23 spin-polarized electrons on Haldane's sphere at 2l = 44 with Coulomb repulsion

N = 23 spin-polarized electrons share the 45 orbitals of one Landau level on a sphere, a finite shell with l = 22. That is the value 2l = 2 N − 2 of the composite-fermion liquid ν = 1/2 state. With n_m the number of pairs of angular momentum 2l − m (m odd), and Haldane's pseudopotentials V_m as coefficients,
H = 0.4551 n₁ + 0.2877 n₃ + 0.2292 n₅ + 0.1975 n₇ + 0.177 n₉ + 0.1626 n₁₁ + 0.1517 n₁₃ + 0.1433 n₁₅ + 0.1366 n₁₇ + 0.1312 n₁₉ + 0.1267 n₂₁ + 0.1229 n₂₃ + 0.1198 n₂₅ + 0.1171 n₂₇ + 0.1149 n₂₉ + 0.1131 n₃₁ + 0.1115 n₃₃ + 0.1103 n₃₅ + 0.1093 n₃₇ + 0.1086 n₃₉ + 0.1081 n₄₁ + 0.1079 n₄₃.
These are the rounded values for 1/r (in units of e²/εℓ) in the n = 0 Landau level, with r the chord in magnetic lengths ℓ and radius √22. There is no neutralizing background. Bound the ground-state energy E.

Bounds are rounded outwards (lower ones down, upper ones up), and the certificate's constant down. Gaps come from the printed numbers, and the shares of the excess are rounded to sum to 100%.

The 22 numbers n_m ≥ 0 sum to 253. Spread evenly over the pair states they give 47.858, the mean energy of all 4.1×10¹² states. The occupations 110000011111111000000000111111111000000011110 of the L_z orbitals give E ≤ 46.107. An unrestricted determinant (1 s) gives E ≤ 45.914. Gaps to the best upper bound are given as shares of the 1.944 gained below that mean.

Minimizing ⟨H⟩ over mean n_m, under conditions that every state obeys, bounds E from below. The rank-k density multipole has the square G_k = 23 + 2 Σ R_k(m) n_m ≥ 0, where the 6j symbol in R_k(m) = 45(−1)^m{22 22 44−m; 22 22 k} makes it a polynomial in x = (44 − m)(45 − m)/1012 − 1: R₁ = x, R₂ = (3036 x² + 3 x − 1012)/2021. The 22 holes form h_m = n_m − (1/45) w_m ≥ 0 pairs in a channel of w_m states, so n₁ ≥ 29/15, n₃ ≥ 83/45, n₅ ≥ 79/45 and so on.
With G₁ alone, the minimum 37.927 has n₁₃ ≈ 199.08 and n₁₅ ≈ 53.92, where R₁ ≈ −0.020, −0.140 and G₁ = 0. Dually, with rounded multipliers, every V_m ≥ 0.1530 + 0.0697 R₁, and Σ R_k n_m ≥ −11.5, so E ≥ 253·0.1530 − 11.5·0.0697 ≥ 37.907.
With G₁ and G₂ alone, the minimum 41.078 has n₇ ≈ 30.74, n₉ ≈ 159.56 and n₄₃ ≈ 62.69, where R₂ ≈ −0.272, −0.410, 0.994 and G₁ = G₂ = 0. Dually, again with rounded multipliers, every V_m ≥ 0.1689 + 0.1025 R₁ + 0.0415 R₂, so E ≥ 253·0.1689 − 11.5·0.1440 ≥ 41.075.
With G₁, …, G₃ alone, the minimum 43.114 has n₅ ≈ 83.58, n₇ ≈ 45.88, n₂₃ ≈ 31.21 and n₂₅ ≈ 92.33, where R₃ ≈ −0.416, −0.439, 0.416, 0.330 and G₁ = G₂ = G₃ = 0.
With G₁, …, G₄ alone, the minimum 44.016 has n₃ ≈ 25.43, n₅ ≈ 75.42, n₁₇ ≈ 15.75, n₁₉ ≈ 109.22 and n₄₃ ≈ 27.18, where R₄ ≈ −0.413, −0.357, 0.157, −0.029, 0.980 and G₁ = G₂ = G₃ = G₄ = 0.
Each row gives the bound, and the multipole that its minimum violates most, both from unrounded n_m.
conditions | E ≥ | gap | worst multipole | time
G_k, k ≤ 1 | 37.927 | 411% | G₂ = −227 | <1 ms
G_k, k ≤ 2 | 41.078 | 249% | G₃ = −234 | 2 ms
G_k, k ≤ 3 | 43.114 | 144% | G₄ = −146 | 2 ms
G_k, k ≤ 4 | 44.016 | 98% | G₅ = −134 | 2 ms
G_k, k ≤ 5 | 44.450 | 75% | G₆ = −79 | 4 ms
G_k, k ≤ 6 | 44.573 | 69% | G₁₅ = −80 | 4 ms
G_k, k ≤ 8 | 44.646 | 65% | G₂₇ = −30 | 7 ms
G_k, k ≤ 10 | 44.646 | 65% | G₂₇ = −30 | 9 ms
G_k, k ≤ 12 | 44.651 | 65% | G₂₉ = −34 | 10 ms
G_k, k ≤ 16 | 44.711 | 62% | G₁₇ = −45 | 30 ms
G_k, k ≤ 20 | 44.761 | 59% | G₂₉ = −15 | 70 ms
G_k, k ≤ 28 | 44.761 | 59% | G₂₉ = −11 | 0.2 s
G_k, k ≤ 44 | 44.764 | 59% | all ≥ 0 | 0.3 s
all G_k, holes | 44.766 | 59% | all ≥ 0 | 0.4 s
Onsager's choice, subtracting the potential's own multipole expansion, gives 41.763 (gap 214%).

A rounded certificate for the full linear program subtracts
0.0844 G₁ + 0.06502 G₂ + 0.04495 G₃ + 0.02687 G₄ + 0.01306 G₅ + 0.00439 G₆ + 0.00055 G₇ + 0.00092 G₁₃ + 0.00322 G₁₄ + 0.00538 G₁₅ + 0.00621 G₁₆ + 0.00579 G₁₇ + 0.00423 G₁₈ + 0.00177 G₁₉ + 0.00019 G₂₉ + 0.0005 G₃₃ + 0.00012 G₃₉ + 0.00086 h₁₉ + 0.0002 h₃₁ + 0.00036 h₃₃ + 0.00035 h₃₇
from H, leaving the constant −6.152715 and pair energies ≥ 0.201241. So E ≥ 253·0.201241 − 6.152715 ≥ 44.761. The best trial state's excess of 1.153 over that sits, by unrounded values, in G₃ (19%), G₄ (17%), G₂ (16%), G₅ (11%), G₁ (7%) and G₆ (5%), with the other 25% in smaller terms. The unrounded certificate, which isn't printed, proves the stronger 44.766.

For cubic O, O†O + OO† has no three-body part, so it constrains the n_m too. Its positivity for O = a†a†a† (T1: 61 blocks up to 8×8, 0.2 s) gives 45.108 (gap 41%). Adding O = a†a†a (T2: 65 blocks up to 22×22, 0.7 s) gives 45.285 (gap 32%). In all, 45.285 ≤ E ≤ 45.914, with the lower bound from the run with T2, whose own certificate isn't printed.

The mean n_m for m ≤ 19 at each optimum, and the structure factor from all the unrounded n_m (uncertified):
m | x | spread evenly | linear program | + T1, T2 | best trial
1 | 0.87 | 22.23 | 3.21 | 9.09 | 13.60
3 | 0.70 | 21.21 | 48.14 | 33.28 | 26.91
5 | 0.54 | 20.19 | 15.86 | 21.23 | 21.79
7 | 0.39 | 19.17 | 2.39 | 14.07 | 15.61
9 | 0.25 | 18.14 | 19.92 | 16.04 | 16.53
11 | 0.11 | 17.12 | 19.67 | 19.30 | 19.30
13 | −0.02 | 16.10 | 33.39 | 19.42 | 19.47
15 | −0.14 | 15.08 | 12.62 | 16.98 | 16.75
17 | −0.25 | 14.06 | 13.54 | 13.81 | 13.12
19 | −0.36 | 13.03 | 1.13 | 11.65 | 10.72
G_k/23 for k = 1, …, 12, linear program: 0, 0, 0, 0, 0, 0, 0, 4.22, 1.55, 1.24, 1.09, 0.32.
+ T1, T2: 0.00, 0.02, 0.07, 0.14, 0.24, 0.38, 1.13, 1.77, 1.25, 0.96, 0.74, 0.56.
Best trial: 0.04, 0.12, 0.22, 0.32, 0.43, 0.55, 0.60, 1.71, 0.67, 0.78, 0.63, 0.59.

Adding ⟨H⟩ ≤ 45.914 and extremizing each quantity proves that every ground state has 8.96 ≤ ⟨n₁⟩ ≤ 17.10, 11.93 ≤ ⟨n₃⟩ ≤ 35.51, 3.48 ≤ ⟨G₈⟩ ≤ 64.64 and G₁ ≤ 7.75. As L(L + 1) = 506 G₁, its angular momentum is L ≤ 62, out of a possible 253.